Free energy of the Ising antiferromagnet on the triangular lattice with two types of bond

The infinite triangular lattice has sites A, B and C in each cell (x,y). With a bare letter meaning cell 0, the bonds of type 1 are the translates of A–B(−1,0), A–B(0,−1), A–C, A–C(0,−1), B–C and B–C(1,0); those of type 2 are the translates of A–B, A–C(1,−1) and B–C(1,−1). Each site has a spin + or −, and δᵢⱼ is 1 for equal spins and 0 otherwise. The Boltzmann weight has a factor (2/3)^δᵢⱼ for each bond of type 1 and (5/6)^δᵢⱼ for each bond of type 2. Up to a shift of the energy's zero, that is H = −ΣJσᵢσⱼ with βJ₁ = −0.203 and βJ₂ = −0.091. Z sums these weights on a box of N sites with free boundaries. Bound p = lim (ln Z)/N, which is −βf per site.

Bounds are rounded outwards (lower ones down, upper ones up). Gaps and percentages come from the printed numbers.

The best product state found is uniform. By Gibbs–Bogoliubov, p is at least any state's entropy plus its mean log weight, here ln 2 + ln(2/3) + (1/2) ln(5/6), so p ≥ 0.1965.

Order the sites by y, then x, then letter, and write the weight as a product of one factor W per site, which depends on that site and on a few earlier ones, its shield. Summing over the last site turns its W into a number R(shield), and so on backwards, so each site multiplies Z by between min R and max R. Moving a positive factor from some sites in one W to their translates in another leaves p unchanged, and can make R more even. Each site is numbered 0, and its shield 1, 2, … is the first k of its list, but always includes those before the semicolon, with which it interacts.
A: B(−1,0), C(1,−1), C(0,−1), B(0,−1); B(1,−1), C(−1,0), C(2,−1), B(2,−1), C(3,−1), C(−2,0), B(−2,0)
B: A, C(1,−1); B(−1,0), B(1,−1), C(2,−1), C(−1,0), B(2,−1), C(3,−1), C(−2,0), B(3,−1), B(−2,0)
C: B, A, B(−1,0); C(−1,0), C(2,−1), B(1,−1), C(1,−1), C(−2,0), B(−2,0), B(2,−1), C(3,−1)
Shield states are listed up to reversing all spins.

With nothing moved, only the sites that interact with site 0 matter.
A: W = (2/3)^(δ₀₁ + δ₀₃ + δ₀₄) · (5/6)^δ₀₂, so R(++++) = 20/81 + 1 = 101/81, R(+++−) = R(++−+) = R(+−−−) = 10/27 + 2/3 = 28/27, R(++−−) = R(+−+−) = R(+−−+) = 5/9 + 4/9 = 1, R(+−++) = 8/27 + 5/6 = 61/54.
B: W = (5/6)^(δ₀₁ + δ₀₂), so R(++) = 25/36 + 1 = 61/36, R(+−) = 2×5/6 = 5/3.
C: W = (2/3)^(δ₀₁ + δ₀₂ + δ₀₃), so R(+++) = 8/27 + 1 = 35/27, R(++−) = R(+−+) = R(+−−) = 4/9 + 2/3 = 10/9.
Hence 1 × 5/3 × 10/9 ≤ e^(3p) ≤ 101/81 × 61/36 × 35/27, and 0.205 ≤ p ≤ 0.336.

At k = 2, move factors from 1,3 of A to 0,2 of B; 2,4 of A to 0,3 of C; 3,4 of A to 0,1 of C; 2,3 of C to 0,1 of A and 1,2 of C to 0,1 of B.
A: W = (2/3)^(δ₀₁ + δ₀₃ + δ₀₄) · (5/6)^δ₀₂ · (17/18)^δ₁₃ · (22/23)^δ₂₄ · (9/10)^δ₃₄ · (14/13)^δ₀₁, so R(++++) = 1.029, R(+++−) = 1.006, R(++−+) = 1.019, R(++−−) = 0.9385, R(+−++) = 0.9796, R(+−+−) = 0.4324 + 0.5019 = 0.9343, R(+−−+) = 0.4786 + 0.5556 ≈ 1.034, R(+−−−) = 0.9369.
B: W = (5/6)^(δ₀₁ + δ₀₂) · (18/17)^δ₀₂ · (17/16)^δ₀₁, so R(++) = 0.781 + 1 = 1.781, R(+−) = 0.8854 + 0.8824 ≈ 1.768.
C: W = (2/3)^(δ₀₁ + δ₀₂ + δ₀₃) · (23/22)^δ₀₃ · (10/9)^δ₀₁ · (13/14)^δ₂₃ · (16/17)^δ₁₂, so R(+++) = 0.301 + 0.874 = 1.175, R(++−) = 0.465 + 0.656 = 1.121, R(+−+) = 0.516 + 0.667 = 1.183, R(+−−) = 0.688 + 0.431 = 1.119.
Hence, rounding outwards, 0.9342 × 1.767 × 1.119 ≤ e^(3p) ≤ 1.035 × 1.782 × 1.183, and 0.204 ≤ p ≤ 0.261.

At k = 3, move factors from 1,3 of A to 0,2 of B; 2,4 of A to 0,3 of C; 3,4 of A to 0,1 of C; 2,3 of C to 0,1 of A; 1,2 of C to 0,1 of B and 1,3 of C to 0,3 of B.
A: W = (2/3)^(δ₀₁ + δ₀₃ + δ₀₄) · (5/6)^δ₀₂ · (14/15)^δ₁₃ · (31/32)^δ₂₄ · (9/10)^δ₃₄ · (14/13)^δ₀₁, so R(++++) = 1.030, R(+++−) = 0.9945, R(++−+) = 1.032, R(++−−) = 0.9385, R(+−++) = 0.9680, R(+−+−) = 0.4328 + 0.5023 = 0.9351, R(+−−+) = 0.4786 + 0.5556 ≈ 1.034, R(+−−−) = 0.9489.
B: W = (5/6)^(δ₀₁ + δ₀₂) · (15/14)^δ₀₂ · (18/17)^δ₀₁ · (19/18)^δ₀₃, so R(+++) = 0.832 + 1 = 1.832, R(++−) = 0.7878 + 1.0556 ≈ 1.843, R(+−+) = 0.931 + 0.893 = 1.824, R(+−−) = 0.8824 + 0.9425 ≈ 1.825.
C: W = (2/3)^(δ₀₁ + δ₀₂ + δ₀₃) · (32/31)^δ₀₃ · (10/9)^δ₀₁ · (13/14)^δ₂₃ · (17/18)^δ₁₂ · (18/19)^δ₁₃, so R(+++) = 0.282 + 0.831 = 1.113, R(++−) = 0.466 + 0.650 = 1.116, R(+−+) = 0.483 + 0.632 = 1.115, R(+−−) = 0.688 + 0.426 = 1.114.
Hence, rounding outwards, 0.9350 × 1.824 × 1.113 ≤ e^(3p) ≤ 1.035 × 1.844 × 1.117, and 0.213 ≤ p ≤ 0.253.

At k = 4, move factors from 1,3 of A to 0,2 of B; 1,4 of A to 0,4 of B; 2,4 of A to 0,3 of C; 3,4 of A to 0,1 of C; 2,3 of C to 0,1 of A; 1,2 of C to 0,1 of B and 1,3 of C to 0,3 of B.
A: W = (2/3)^(δ₀₁ + δ₀₃ + δ₀₄) · (5/6)^δ₀₂ · (11/12)^δ₁₃ · (17/18)^δ₁₄ · (30/31)^δ₂₄ · (23/25)^δ₃₄ · (29/27)^δ₀₁, so R(++++) = 0.9752, R(+++−) = 0.3647 + 0.6111 = 0.9758, R(++−+) = 0.9729, R(++−−) = 0.9579, R(+−++) = 0.9172, R(+−+−) = 0.4235 + 0.4928 = 0.9163, R(+−−+) = 0.9755, R(+−−−) = 0.9673.
B: W = (5/6)^(δ₀₁ + δ₀₂) · (12/11)^δ₀₂ · (18/17)^(δ₀₃ + δ₀₄) · (17/16)^δ₀₁, so R(++++) = 0.902 + 1 = 1.902, R(+++−) = R(++−+) = 0.852 + 1.059 = 1.911, R(++−−) = 0.805 + 1.121 = 1.926, R(+−++) = 0.993 + 0.909 = 1.902, R(+−+−) = R(+−−+) = 0.9375 + 0.9626 ≈ 1.900, R(+−−−) = 0.8854 + 1.0192 ≈ 1.905.
C: W = (2/3)^(δ₀₁ + δ₀₂ + δ₀₃) · (31/30)^δ₀₃ · (25/23)^δ₀₁ · (27/29)^δ₂₃ · (16/17)^δ₁₂ · (17/18)^δ₁₃, so R(++++) = R(+++−) = 0.275 + 0.828 = 1.103, R(++−+) = R(++−−) = 0.455 + 0.648 = 1.103, R(+−++) = R(+−+−) = 0.471 + 0.630 = 1.101, R(+−−+) = R(+−−−) = 0.6747 + 0.4276 ≈ 1.102.
Hence, rounding outwards, 0.9163 × 1.900 × 1.101 ≤ e^(3p) ≤ 0.9758 × 1.927 × 1.104, and 0.216 ≤ p ≤ 0.244.

Next, arbitrary moved factors are optimized for each side separately, the lower one by a local search. The upper bound is then the Markov entropy decomposition, which replaces the entropy per site by that of a site given its shield. Gaps are relative to Δ = p − 0.1965, the gain over uniformly random states, which is 0.0371 at the midpoint of the best bounds.
k | shield states | p ≥ | p ≤ | gap/Δ | time
2 | 14 | 0.208 | 0.254 | 124% | 0.08 s
3 | 16 | 0.221 | 0.248 | 73% | 0.08 s
4 | 24 | 0.2290 | 0.2381 | 25% | 0.1 s
5 | 48 | 0.2321 | 0.2350 | 7.8% | 0.1 s
7 | 192 | 0.23345 | 0.23377 | 0.86% | 0.1 s
9 | 768 | 0.233577 | 0.233641 | 0.17% | 0.5 s
11 | 3,072 | 0.233601 | 0.233616 | 0.040% | 10 s

Adding B(1,−1) for A, C(2,−1) for B and C(2,−1) for C at k = 5 divides the gap by 3.1, while adding B(−1,0) for B at k = 3 removes 41% of it. The Bethe approximation, 0.2415, lies 21% of Δ above the best upper bound. At k = 7, the upper bound is 0.336 with nothing moved, no better with one-site factors, 0.23408 with pairs, no better with triples and 0.23377 with four-site factors, as with all factors.

The local distribution that attains the k = 11 upper bound has, uncertified, ⟨δᵢⱼ⟩ = 0.424 on type 1 and ⟨δᵢⱼ⟩ = 0.470 on type 2, against 0.500 and 0.500 in the product state. With the weight (5/6)^(δᵢⱼ) changed to w^(δᵢⱼ), the bounds on p are these.
w | product state ≥ | k = 7 ≥ | k = 7 ≤
3/5 | 0.032 | 0.0886 | 0.0899
3/4 | 0.143 | 0.18492 | 0.18549
4/5 | 0.176 | 0.21438 | 0.21479
5/6 | 0.196 | 0.23345 | 0.23377
7/8 | 0.220 | 0.25670 | 0.25693
10/11 | 0.240 | 0.27529 | 0.27544
11/10 | 0.335 | 0.37321 | 0.37336